An electron in a layer with image forces and an electric field: local-energy bounds

In effective atomic units, H = −½ d²/dz² + 0.25/z − 2z acts in the 1D continuum region 0 < z < 2, with ψ = 0 on both walls. The 1/z term is the repulsion from an image charge. The electric force is 2, towards the right wall. Bound E, the second level, from both sides.

Bounds, including intermediate ones, are rounded outwards (lower ones down, upper ones up). Gaps and shortfalls come from the printed numbers.

Since 0.25/z − 2z ≥ −3.875, and the second level without it is at least 4.934, E ≥ 1.059.

Put z = 2x and write ψ = f(x). On 0 < x < 1,
  Hf = [−x f″ + (1 − 32x²)f]/(8x).
The boundary conditions are f(0) = 0 and f(1) = 0. Any such f with one simple node and a bounded local energy e = Hf/f is the second eigenfunction of H − e, with eigenvalue 0, so E lies between the extremes of e. The node is put at x = 5/9. For e to stay finite, f needs f″(0) = f′(0), f″(1) = 0 and f″(5/9) = 0.

The simplest choice is f = 26250x + 13125x² − 162800x³ − 34930x⁴ + 338094x⁵ − 179739x⁶ = x(1 − x)(5 − 9x)(5250 + 17325x + 6500x² − 19971x³). Then e = (197985 + 437630x − 574371x² − 208000x³ + 639072x⁴)/(42000 + 138600x + 52000x² − 159768x³), which is least near x = 0.60 and greatest at x = 1, so 2.66 ≤ E ≤ 6.76.

Degree 8 allows:
  f = x(1 − x)(5 − 9x)(100 + 330x + 311x² − 88x³ − 1125x⁴ + 648x⁵) = 500x + 250x² − 2165x³ − 1824x⁴ − 1594x⁵ + 18198x⁶ − 19197x⁷ + 5832x⁸,
  f′ = 500 + 500x − 6495x² − 7296x³ − 7970x⁴ + 109188x⁵ − 134379x⁶ + 46656x⁷,
  f″ = 500 − 12990x − 21888x² − 31880x³ + 545940x⁴ − 806274x⁵ + 326592x⁶,
  8x·Hf = 13240x² + 3723x³ + 22056x⁴ − 478254x⁵ + 882840x⁶ − 294781x⁷ − 576504x⁸ + 614304x⁹ − 186624x¹⁰,
  e = (2648 + 8159x + 22490x² − 47365x³ + 3464x⁴ + 36000x⁵ − 20736x⁶)/(800 + 2640x + 2488x² − 704x³ − 9000x⁴ + 5184x⁵).
Expand both polynomials in x^j(1 − x)^(6 − j):
j | numerator | denominator | ratio
0 | 2648 | 800 | 3.310
1 | 24047 | 7440 | 3.232
2 | 103005 | 27688 | 3.720
3 | 177145 | 51648 | 3.430
4 | 117619 | 42216 | 2.786
5 | 47476 | 13024 | 3.645
6 | 4660 | 1408 | 3.310
The denominators are positive, so f has no other zero and e is a weighted mean of the ratios. Rows 4 and 2, rounded outwards, prove 2.786 ≤ E ≤ 3.721. Subdivision sharpens that to 3.240 ≤ E ≤ 3.428, with e least near x = 0.67.

The next level is Δ ≈ 6.21 higher. Polynomials that share a numerical solution's node, near x = 0.5580, are fitted to flatten e about its energy. Checked exactly, they give:
degree | lower | upper | gap/Δ | seconds
8 | 3.28 | 3.44 | 0.026 | 0.01
10 | 3.345 | 3.366 | 0.0034 | 0.02
12 | 3.3545 | 3.3559 | 2.3e-4 | 0.03
14 | 3.355153 | 3.355194 | 6.6e-6 | 0.04
17 | 3.35517397 | 3.35517412 | 2.4e-8 | 0.07

At E ≈ 3.355 the eigenfunction's series begins x + 0.5x² − 4.39x³ − 4.15x⁴ + 4.88x⁵, and f/500 begins x + 0.5x² − 4.33x³ − 3.65x⁴ − 3.19x⁵. The printed f of degree 8 has ⟨z⟩ ≈ 0.9730, against 0.9688 for the eigenfunction (both uncertified). Its bounds are 0.030 Δ apart, while its mean energy is only 4.7e-5 Δ below E (from unrounded values). With the node held at 5/9, the fit of degree 17 gives only 3.26 ≤ E ≤ 3.42, a gap of 0.026 Δ. The comparison bound falls short of the best upper bound by 0.37 Δ (potential's minimum).

Local-energy bounds on the same level as the outer wall moves:
outer wall's z | lower | upper
1.4 | 9.2335 | 9.2336
1.8 | 4.7456 | 4.7457
2 | 3.3551 | 3.3552
2.6 | 0.6844 | 0.6845